Weighted clusters for the spin-1 Heisenberg model in a field on the staggered dimer square lattice, J = (0.3, 1, 0.8), h = 1.2

Spins 1 sit on the infinite staggered dimer square lattice. Its 2D cell has two sites (A1, A2), and A2(−1,1) is A2 shifted by (−1,1) cells. Each cell's four bonds form three symmetry classes:
class 1, J₁ = 0.3: A1–A2 (making dimers)
class 2, J₂ = 1: A1–A2(−1,1) (making dimers)
class 3, J₃ = 0.8: A1–A2(−1,0), A1–A2(0,1) (making chains)
H = Σ J Sᵢ·Sⱼ − h Σ Sᶻᵢ counts each bond once, with h = 1.2 and ħ = 1. Bound the ground-state energy per site, e.

Bounds are rounded outwards (lower ones down, upper ones up), and a tiny safety margin can shift even round values. Unless stated otherwise, gaps and percentages come from the printed numbers.

Let c₁, c₂, c₃ be the means of ⟨S·S⟩ over each class and m that of ⟨Sᶻ⟩ over the sites. Then e = 0.15 c₁ + 0.5 c₂ + 0.8 c₃ − 1.2 m. Let each bond take the field (12/29)|J| from each end. One bond has S·S = −2, −1, 1 at total spin 0, 1, 2, and its lowest levels there are −0.6, −123/290, 3/58 in class 1; −2, −41/29, 5/29 in class 2; −1.6, −164/145, 4/29 in class 3. Term by term, e ≥ −(1/2) × 0.6 − (1/2) × 2 − 1.6 = −2.9000.

Any state bounds e from above. These repeat a unit along the given cell vectors, perhaps with commuting or disjoint gates on top, so that interval arithmetic can evaluate them on the infinite lattice.
optimized unit | repeated by | e ≤
two unentangled spins | (1,0) (0,1) | −1.5741
two spins with 4 commuting gates exp(−iθSᶻSᶻ), one a bond, in local axes | (1,0) (0,1) | −1.7752
one 10-site cluster | (2,−1) (1,2) | −1.7364
one 8-site cluster joined by two 3-site gates | (2,0) (0,2) | −1.8002

For Anderson's cluster bound, spread one cell's total couplings, 0.3 for c₁, 1 for c₂, 1.6 for c₃ and −2.4 for m, over the matching terms in a cluster, to make an operator W. Averaged over its symmetry copies, ⟨W⟩ = 2e in the ground state, so e ≥ λ/2 for its lowest eigenvalue λ. The weights can be tuned, and other terms added with weights that cancel over equivalent places, since neither changes that average. These are five of 26 clusters tried with tuned weights, each the best trade-off of bound and simplicity in its size range, except III, picked as a weaker contrast:
I, A1 with its four neighbours: A1, A2(−1,1), A2, A2(−1,0), A2(0,1)
II, A1 with its four neighbours and one further site: A1, A2(−1,1), A2, A1(1,−1), A2(−1,0), A2(0,1)
III, a class-1 bond with four of its six neighbours: A1, A2, A1(1,0), A1(0,−1), A2(−1,0), A2(0,1)
IV, A1 with its four neighbours and two further sites: A1, A2(−1,1), A2, A2(−1,0), A2(0,1), A1(−1,0), A1(0,1)
V, A1 with its four neighbours and four further sites: A1, A2(−1,1), A2, A2(−1,0), A2(0,1), A1(−1,0), A1(0,1), A1(1,0), A1(0,−1)

The table has certified lower bounds on e, with the number of free weights in brackets. The gap is from a row's best bound to the best trial state's energy, relative to that energy's magnitude, 1.8002.
cluster | sites | bonds by class | equal weights | tuned weights | added one- and two-site terms | added three-site terms | gap | seconds
I | 5 | 1+1+2 | −2.5780 | −1.9619 (3) | −1.9426 (14) | none free | 7.9% | 0.8
II | 6 | 1+2+2 | −2.3649 | −1.9598 (5) | −1.9369 (29) | −1.9339 (57) | 7.4% | 2
III | 6 | 1+2+4 | −2.0637 | −2.0632 (1) | −2.0631 (3) | none free | 15% | 1
IV | 7 | 3+1+4 | −2.2025 | −1.9373 (6) | −1.9164 (39) | −1.9050 (143) | 5.8% | 18
V | 9 | 3+3+6 | −2.0377 | −1.9185 (9) | −1.8919 (69) | not run | 5.1% | 47
On V, tuned weights close 50% of the gap from −2.0377 and added one- and two-site terms 11%. The 5 sites of I beat the 6 of III by 0.1205.

Number the sites of V from 1 to 9. Each row's terms share its weight evenly.
for | terms | equal weight | mean in a ground state of that W | tuned weight
c₁ | 1–3 | 0.1 | −0.863 | 0.31
c₁ | 4–6, 5–7 | 0.2 | −0.739 | −0.01
c₂ | 1–2 | 1/3 | −1.248 | 0.8
c₂ | 4–9, 5–8 | 2/3 | −1.448 | 0.2
c₃ | 1–4, 1–5 | 8/15 | −1.131 | 1.13
c₃ | 2–6, 2–7 | 8/15 | −1.262 | 0.38
c₃ | 3–8, 3–9 | 8/15 | −1.220 | 0.09
m | 1 | −4/15 | 0.373 | −0.98
m | 2 | −4/15 | −0.357 | −0.49
m | 3 | −4/15 | 0.064 | −0.14
m | 4, 5 | −8/15 | −0.070 | −0.52
m | 6, 7 | −8/15 | 0.722 | −0.14
m | 8, 9 | −8/15 | 0.308 | −0.13
Equal weights let m be −0.357 on site 2 but 0.722 on the equivalent site 6. Tuning gives these two terms the weights −0.49 and −0.070, and both means become 0.150 in a mixture of the tuned W's lowest states. For total Sᶻ = 0, 1, 2, 3, 4, W's lowest levels are −3.8037, −3.8368, −3.8372, −3.7916, −3.6934, and no other sector goes below the least of them. With these rounded weights, interval Cholesky factorization proves W ≥ −3.8373, so e ≥ −1.9187. The table's −1.9185 comes from a separate certificate, with the weights tuned to seven decimals.

That optimum still tells apart operators that the lattice makes equivalent. Added terms equalize the sets (a), (b) and (c) in turn, each the best of up to four tried, using nine of the 60 further free weights.
set | added terms | mean just before its turn | weight
(a) | (Sᶻ₁)² | 0.610 | 0.193
(a) | (Sᶻ₂)² | 0.588 | 0.003
(a) | (Sᶻ₃)² | 0.555 | −0.018
(a) | (Sᶻ₄)², (Sᶻ₅)² | 0.568 | −0.02
(a) | (Sᶻ₆)², (Sᶻ₇)² | 0.516 | −0.086
(a) | (Sᶻ₈)², (Sᶻ₉)² | 0.537 | −0.072
(b) | SˣSˣ + SʸSʸ on 2–3 | 0.794 | −0.128
(b) | SˣSˣ + SʸSʸ on 6–9, 7–8 | 0.904 | 0.128
(c) | SˣSˣ + SʸSʸ on 1–6, 1–7 | 0.764 | −0.024
(c) | SˣSˣ + SʸSʸ on 1–8, 1–9 | 0.741 | −0.181
(c) | SˣSˣ + SʸSʸ on 2–4, 2–5 | 0.796 | 0.046
(c) | SˣSˣ + SʸSʸ on 3–4, 3–5 | 0.841 | 0.159
The 13 earlier weights are now 0.302, −0.002, 0.85, 0.15, 1.108, 0.406, 0.086, −1.017, −0.537, −0.138, −0.472, −0.135, −0.101. With this rounding, W ≥ −3.8135, so e ≥ −1.9068, a gain of 0.0119. With unrounded weights, the three steps bring 41%, 20% and 39% of the gain. The table's −1.8919 comes from a separate certificate, with all 69 free weights tuned to seven decimals.

The best lower bound is the table's entry for V with added one- and two-site terms, whose certificate isn't printed. So −1.8919 ≤ e ≤ −1.8002, which is 0.2261 to 0.3178 below the unentangled state's −1.5741. Diagonalizing 10 sites with periods (2,−1) (1,2) gives an uncertified −1.8693.
uncertified mean | optimum of cluster V | best trial state | difference × coefficient in e
c₁ | −0.9762 | −0.7962 | 0.0270
c₂ | −1.2565 | −1.1974 | 0.0296
c₃ | −1.1794 | −1.0961 | 0.0666
m | 0.1447 | 0.1710 | −0.0316
The last column adds up to 0.0916, which differs from cluster V's gap of 0.0917 owing to rounding.

Retuning cluster IV, without added terms, at other values of h gives these bounds, beside its uncertified means:
h | e ≥ | c₁ | c₂ | c₃ | m
0.45 | −1.8548 | −1.05 | −1.36 | −1.24 | 0.06
0.7 | −1.8735 | −1.05 | −1.35 | −1.22 | 0.09
0.95 | −1.9014 | −1.04 | −1.32 | −1.20 | 0.13
1.45 | −1.9807 | −1.00 | −1.26 | −1.15 | 0.19
1.7 | −2.0341 | −0.97 | −1.20 | −1.11 | 0.24
2.2 | −2.1701 | −0.91 | −1.11 | −1.04 | 0.29
Used as a trial state at another h, the original ground state has energy e + (−m)(h − 1.2), which can't be below that row's bound. Since e ≤ −1.8002, h = 2.2 gives m ≤ (−2.1701 + 1.8002)/(−1) ≤ 0.370 and h = 0.45 gives m ≥ (−1.8548 + 1.8002)/0.75 ≥ −0.073.